Bose–Bose mixture on the zigzag chain at filling 1/2 + 1/4

Each site of the infinite zigzag chain (short bonds join i to i + 1, and long bonds i to i + 2) holds any number of bosons a and b, with n = n_a + n_b. A site has 2 short bonds and 2 long bonds.
H = −Σ_short K_ij − ¼ Σ_long K_ij + Σ u_i, with K_ij = a_i†a_j + b_i†b_j + h.c. and u = n_a(n_a − 1) + n_b(n_b − 1) + (3/2)n_a n_b.
Bound e, the lowest energy per site at mean density ⟨n_a⟩ = 1/2 and ⟨n_b⟩ = 1/4.

Bounds and percentage ranges are rounded outwards (lower ends down, upper ends up), and the tail's coefficients down. Gaps and other percentages come from the printed numbers.

Anderson's bound writes H as a sum of overlapping cluster Hamiltonians h, each at least its lowest level. A chemical potential handles the density: replacing u by v = u + 1.6n_a + 1.81n_b shifts e by 1.2525. Each h conserves N = Σ n, so small N can be diagonalized (levels at or near the minimum are rounded down, to certified floors). For the tail of large N, h is bounded by a sum of one-site floors, since ±K_ij ≤ n_i + n_j, and minimizing over the composition gives u ≥ (7/8)n² − n. Of the coefficients of n_a and n_b, the lower is used for n.
A short bond has h = −K₁₂ + 0.4(v₁ + v₂). On |a, b⟩, |ab, 0⟩ (symmetrized) it is [1.364, −2; −2, 1.964]. For N = 0…3 the lowest levels, with their (N_a, N_b), are 0, −0.3601 (1, 0), −0.3597 (2, 0), −0.068 (2, 1). For whole n the floor is 0.35n² − 0.76n ≥ 0.3n − 0.72 on each end, so h ≥ 0.3N − 1.44, which is at least −0.24 from N = 4 on.
A long bond has 1/4 times the h of a short bond.
So e ≥ −1.2525 − 0.3601 − 0.0901 ≥ −1.703.

For the star of bonds around a site, let h be 0.57u + 0.74n_a + 0.78n_b at the centre, plus the mean of 0.35u + 0.66n_a + 0.69n_b − K over its 2 short neighbours, plus the mean of 0.08u + 0.16n − 0.25K over its 2 long neighbours. For N = 0…6 the lowest levels, with their (N_a, N_b), are 0, −0.238 (1, 0), −0.35 (1, 1), −0.3977 (2, 1), −0.3972 (3, 1), −0.368 (3, 2), −0.303 (3, 3), and none is below −0.213 from there to N = 12. For whole n the floor is 0.49875n² − 1.08n ≥ 0.2n − 0.78125 on the centre, 0.15312n² − 0.345n ≥ 0.2n − 0.47752 on each of 2 tips and 0.035n² − 0.085n ≥ 0.2n − 0.58 on each of 2 tips, so h ≥ 0.2N − 2.89629, which is at least −0.2963 from N = 13 on. The stars add up to H with u replaced by u + 1.56n_a + 1.63n_b, so e ≥ −1.1875 − 0.3977 ≥ −1.586.

Trial states bound e from above. The best Gutzwiller product of one-site states that was found has probabilities P(0), P(1), … ≈ 0.410, 0.446, 0.128, 0.015, 0.001, <0.001, … with |⟨a⟩| = 0.69 and |⟨b⟩| = 0.49. From its unrounded amplitudes, on-site energy 0.3132 and hopping −1.7989 give e ≤ −1.485. Products of clusters of 2 sites, holding 1/2 of the short bonds, give −1.495. Matrix-product states of bond dimension 2, 4 and 8 give −1.527, −1.533 and −1.536.

In the table, a cluster's bonds first have equal weights within a class, each with its share of its ends. Then each u, n_a, n_b and bond gets its own weight. The chemical potential is optimized for every entry. Sectors up to the listed N are certified one by one, on symmetric states, which hold the lowest level by Perron–Frobenius. A star's rim is the bonds among its tips. Gaps from the reweighted bounds to −1.536 are relative to T = 1.80, the size of the hopping energy in the matrix-product state.
clusters | sites | N ≤ | states in the largest sector | e ≥ (equal) | e ≥ (reweighted) | gap | seconds
bonds | 2, 2 | 18 | 50 | −1.702 | −1.702 | 9.2% | 2
pairs of adjacent bonds of one class | 3, 3 | 7 | 78 | −1.638 | −1.637 | 5.6% | 0.6
triangles | 3 | 7 | 78 | −1.635 | −1.635 | 5.5% | 0.3
two triangles on one bond | 4 | 8 | 617 | −1.614 | −1.612 | 4.2% | 2
stars | 5 | 12 | 12300 | −1.587 | −1.585 | 2.7% | 15
stars with their rims | 5 | 10 | 7956 | −1.584 | −1.582 | 2.6% | 6

Once averaged over the lattice's symmetries, a state has the same ⟨n⟩, ⟨u⟩ and ⟨K⟩ throughout each class, and reweighting exploits that. The optimum of the equally weighted stars with their rims has these uncertified averages:
part | averages | its best share of the class's u or K
α: 1 site of degree 4 | ⟨n⟩ = 0.74, ⟨u⟩ = 0.246 | 0.46
β: 2 sites of degree 3 | ⟨n⟩ = 0.75, ⟨u⟩ = 0.243 | 0.39
γ: 2 sites of degree 2 | ⟨n⟩ = 0.75, ⟨u⟩ = 0.228 | 0.15
2 short bonds α–β | ⟨K⟩ = 1.45 | 0.77
2 long bonds α–γ | ⟨K⟩ = 1.44 | 0.95
1 long bond β–β | ⟨K⟩ = 1.43 | 0.05
2 short bonds β–γ | ⟨K⟩ = 1.48 | 0.23
After reweighting, ⟨u⟩ = 0.243 on sites, ⟨K⟩ = 1.46 on short bonds and ⟨K⟩ = 1.44 on long bonds. Leaving the weights of n, of u or of the bonds unoptimized gives −1.583, −1.584 or −1.584. With all weights free, also making equivalent sites agree on every P(n) up to n = 4 gives −1.581. At the reweighted optimum (−1.582) the 5-site cluster has N = 3 and 4 with weights 0.25 and 0.75, and P(n) ≈ 0.386, 0.486, 0.120, 0.008, <0.001, … on a site of degree 4, against 0.393, 0.475, 0.122, 0.010, <0.001, … in the matrix-product state. Thus −1.581 ≤ e ≤ −1.536, and the Gutzwiller bound is too high by 2.8% to 5.4% of T.

With the hopping scaled by s, using reweighted two triangles on one bond:
s | e ≥ | Gutzwiller e ≤
1/4 | −0.294 | −0.223
1/2 | −0.711 | −0.610
3/4 | −1.157 | −1.040
5/4 | −2.073 | −1.938
3/2 | −2.536 | −2.395
2 | −3.465 | −3.316
As e is concave in s, the true hopping energy at s = 1 is at least (−3.465 + 1.536)/1 = −1.929 and at most (−1.536 + 0.294)/0.75 = −1.656.